Low levels of an attractive power law, bounded by tangent power laws

In the continuum in three dimensions, H = −∇² + V(r) (ħ = 1, mass ½), with V(r) = −1/√r. A level (n,ℓ) has n radial nodes and angular momentum ℓ. Bound (0,0), (0,1), (0,2), (1,1), (0,3), (2,0), (1,2), (2,1) and (1,3), with errors relative to each level's binding energy.

Bounds are rounded outwards (lower ones down, upper ones up). Errors and gaps come from the printed numbers.

Here V′ = 0.5/r^(3/2) is positive, and V″ = −0.75/r^(5/2). If V is a convex function of h(r), each tangent c + a h lies below V and bounds every level from below, by min–max. Concavity gives upper bounds. Any contact radius t is valid. The tables round the best t, and give the tangent's a and c, the level in the potential a h, and the bound that results. Errors are measured from the middle of the node count's intervals, in the last table.

For h = −1/r, rV″ + 2V′ = 0.25/r^(3/2) is positive, so V is convex in h. Then a = 0.5√t and c = −0.5/√t. The Coulomb levels give E ≥ c − 0.25a²/N², with N = n + ℓ + 1. This is best where t³V′ = 0.5t^(3/2) equals 2N².
level | N | t | a | c | level of a h | lower | error
(0,0) | 1 | 2.5 | 0.7906 | −0.3162 | −0.1563 | −0.473 | 8.0%
(0,1) | 2 | 6.3 | 1.255 | −0.1992 | −0.0984 | −0.298 | 4.0%
(0,2) | 3 | 10.9 | 1.65076 | −0.15145 | −0.07569 | −0.2272 | 2.6%
(1,1) | 3 | 10.9 | 1.651 | −0.1514 | −0.0757 | −0.228 | 8.6%
(0,3) | 4 | 16 | 2.000 | −0.12500 | −0.06250 | −0.1875 | 1.9%
(2,0) | 3 | 10.9 | 1.651 | −0.1514 | −0.0757 | −0.228 | 15%
(1,2) | 4 | 16 | 2.000 | −0.1250 | −0.0625 | −0.188 | 6.3%
(2,1) | 4 | 16 | 2.000 | −0.1250 | −0.0625 | −0.188 | 11%
(1,3) | 5 | 22 | 2.345208 | −0.1066004 | −0.0550000 | −0.1617 | 4.8%

For h = r², rV″ − V′ = −1.25/r^(3/2) is negative, so V is concave in h. Then a = 0.25/t^(5/2) and c = −1.25/√t. The oscillator gives E ≤ c + M√a, with M = 4n + 2ℓ + 3. This is best where t³V′ = 0.5t^(3/2) equals 0.5M².
level | M | t | a | c | level of a h | upper | error
(0,0) | 3 | 4.3 | 0.006520 | −0.6028 | 0.2422 | −0.360 | 18%
(0,1) | 5 | 8.5 | 0.001187 | −0.4287 | 0.1723 | −0.256 | 11%
(0,2) | 7 | 13.4 | 0.00038035 | −0.34147 | 0.13652 | −0.204 | 7.9%
(1,1) | 9 | 18.7 | 0.0001653 | −0.2891 | 0.1157 | −0.173 | 18%
(0,3) | 9 | 18.7 | 0.0001653 | −0.2891 | 0.1157 | −0.173 | 6.0%
(2,0) | 11 | 24 | 0.00008860 | −0.2552 | 0.1035 | −0.151 | 24%
(1,2) | 11 | 24 | 0.00008860 | −0.2552 | 0.1035 | −0.151 | 15%
(2,1) | 13 | 31 | 0.00004672 | −0.2245 | 0.0889 | −0.135 | 20%
(1,3) | 13 | 31 | 0.00004672 | −0.2245 | 0.0889 | −0.135 | 12%

For h = ln r, rV″ + V′ = −0.25/r^(3/2) is negative, so V is concave in h. Then a = 0.5/√t and c = −(1 + 0.5 ln(t))/√t. By scaling, E ≤ c + a[ε − ½ ln a], where ε is a node-count bound for −∇² + ln r.
level | ε | t | a | c | level of a h | upper | error
(0,0) | 1.0444 | 3.3 | 0.2752 | −0.8791 | 0.4650 | −0.414 | 5.5%
(0,1) | 1.6412 | 7.3 | 0.185058 | −0.73799 | 0.45982 | −0.2781 | 3.0%
(0,2) | 2.0134 | 11.9 | 0.144943 | −0.64884 | 0.43180 | −0.2170 | 2.0%
(1,1) | 2.151 | 14.3 | 0.13222 | −0.6162 | 0.4182 | −0.198 | 5.6%
(0,3) | 2.2842 | 17.1 | 0.1209127 | −0.585106 | 0.403914 | −0.1811 | 1.6%
(2,0) | 2.2897 | 17.3 | 0.12021 | −0.5831 | 0.4026 | −0.180 | 8.9%
(1,2) | 2.3875 | 19.7 | 0.11265 | −0.56107 | 0.39194 | −0.1691 | 4.4%
(2,1) | 2.491 | 23 | 0.10426 | −0.5354 | 0.3776 | −0.157 | 7.3%
(1,3) | 2.5798 | 25 | 0.10000 | −0.52189 | 0.37311 | −0.1487 | 3.6%

A validated node count gives the true levels. They are shown with the gap between the best bounds above and the uncertified mean radius:
level | E between | envelope gap | ⟨r⟩
(0,0) | −0.4381 and −0.4380 | 13% | 3.72
(0,1) | −0.28662 and −0.28661 | 6.9% | 7.83
(0,2) | −0.22151 and −0.22150 | 4.6% | 12.6
(1,1) | −0.2099 and −0.2098 | 14% | 15.7
(0,3) | −0.18401 and −0.18400 | 3.5% | 17.8
(2,0) | −0.1976 and −0.1975 | 24% | 18.6
(1,2) | −0.17682 and −0.17681 | 11% | 21.3
(2,1) | −0.16942 and −0.16941 | 18% | 24.6
(1,3) | −0.15424 and −0.15423 | 8.4% | 27.3

Of the eight steps between these levels in order of energy, the envelopes prove (0,0) < (0,1) and (0,1) < (0,2). Convexity in −1/r itself (Baumgartner–Grosse–Martin) puts (1,1) above (0,2), (2,0) above (1,1), (1,2) above (0,3) and (2,1) above (1,2), in fact by 0.012, 0.012, 0.0072 and 0.0074. Concavity in r² puts (1,1) below (0,3), (2,0) below (1,2) and (2,1) below (1,3), in fact by 0.026, 0.021 and 0.015.